Stretching zero-point energy of HSeCl

Consider the 2 bonds of HSeCl, leaving out all other motion: 1 is Se–Cl (2.191 Å, a = 1.47 Å⁻¹); 2 is Se–H (1.474 Å, a = 1.64 Å⁻¹). With Δrᵢ a bond's extension and aᵢ its Morse parameter, let xᵢ = aᵢΔrᵢ ∈ ℝ, pᵢ = −i∂/∂xᵢ and yᵢ = 1 − exp(−xᵢ). Wilson's kinetic matrix and B3LYP/def2-TZVPP force constants, rounded and without couplings under 0.4%, give symmetric matrices g and f. In cm⁻¹, H = p·gp + y·fy, with

p·gp = 1.5p₁² + 45.6p₂² − 0.082p₁p₂,
y·fy = 28300y₁² + 31400y₂² + 350y₁y₂.

Bound its lowest eigenvalue E. All claims are about this model, not about experiment.

Bounds, including any figure marked "at least" or "at most", are rounded outwards (lower ones down, upper ones up); within lower bounds, ε and d·η/2 are rounded up, and the bonds' energies down, while the full N is shrunk slightly. The percentages below come from the printed numbers.

Uncoupled, each bond would be a Morse oscillator with energy √(gᵢᵢfᵢᵢ) − gᵢᵢ/4, in all 205.65898 + 1185.19517 = 1390.85415. Since |2gᵢⱼpᵢpⱼ| ≤ ε(gᵢᵢpᵢ² + gⱼⱼpⱼ²) for ε = |gᵢⱼ|/√(gᵢᵢgⱼⱼ), and likewise for f, paying for the cross terms leaves the shares (0.995, 0.995) of the gᵢᵢ and (0.994, 0.994) of the fᵢᵢ. So E ≥ 204.52 + 1178.67 = 1383.19, and with one quantum in bond 1 the next level is at least 1790.01.

Completing a square with any vector field F(x) gives p·gp ≥ div F − F·g⁻¹F. Take F = N(y − η) for a matrix N with diagonal d, so that div F = Σdᵢ(1 − yᵢ), and put η = f⁻¹d/2. What remains is a quadratic form, and

E ≥ tr N − d·η/2 whenever f − Nᵀg⁻¹N ⪰ 0.

For N = diag(205.8, 1196.3) that matrix has the pivots 63.5, 2.89, and E ≥ 1402.1 − 11.75. The choice N = √(gf) makes the matrix vanish. Its trace is half the sum of the harmonic frequencies 412.1, 2393.2, which before their rounding is at least 1402.618843. It has d = (206.03, 1196.59) and η = (0.00352, 0.0190), whose unrounded values give d·η/2 ≤ 11.751070. A rounded version that passes the test exactly is N = [206.02, −0.73; 4.86, 1196.59], which gives 1390.8590.

From above, take the product of exp(−bᵢ(1 − mᵢ)xᵢ + bᵢyᵢ), with b = (137.4, 26.24) and means ⟨y⟩ = m = (0.00352, 0.019). Its energy is 689.5921 (kinetic) + 689.5765 (variances) + 11.7095 (m·fm). Ritz's method multiplies it by polynomials in y. Each distance below is to the best opposite bound, 1390.867792 or 1390.867793, relative to the anharmonic correction 11.751070.

method | bound | distance | time
N diagonal | ≥ 1390.35 | 4.4% | 20 ms
N full (4 entries) | ≥ 1390.867773 | 0.00017% | 2 ms
degree 0 (1 function) | ≤ 1390.879 | 0.095% | 10 ms
degree 2 (6 functions) | ≤ 1390.86795 | 0.0013% | 10 ms
degree 4 (15 functions) | ≤ 1390.867793 | 8.5×10⁻⁶% | 10 ms
degree 6 (28 functions) | ≤ 1390.867793 | 8.5×10⁻⁶% | 20 ms

Temple's inequality, with the variance 2.017×10⁻⁵ at degree 6 and the next level's bound 1790.01, gives E ≥ 1390.867792. That beats the full N. So 1390.867792 ≤ E ≤ 1390.867793 for HSeCl, and the uncoupled value is too low by at least 0.013.

Relative to the diagonal, bonds 1 and 2 are coupled by −0.005 in g and 0.006 in f, and their y's have correlation −0.004 in the Ritz state. Ignoring it costs at most 0.52 from below (N diagonal) and at most 0.012 from above (a product).

For other masses, recalculate the full N, and the Ritz value at degree 6 with b and m adapted to the new g. A deuteron on bond 2 makes g₂₂ = 23.12 and 1051.9200 ≤ E ≤ 1051.9201.

Gaps and ratios use the printed bounds unless stated. Intermediate decimals and uncertified values are each rounded from full precision. The final lower bound is from Temple's inequality. The rounded N that is printed proves less.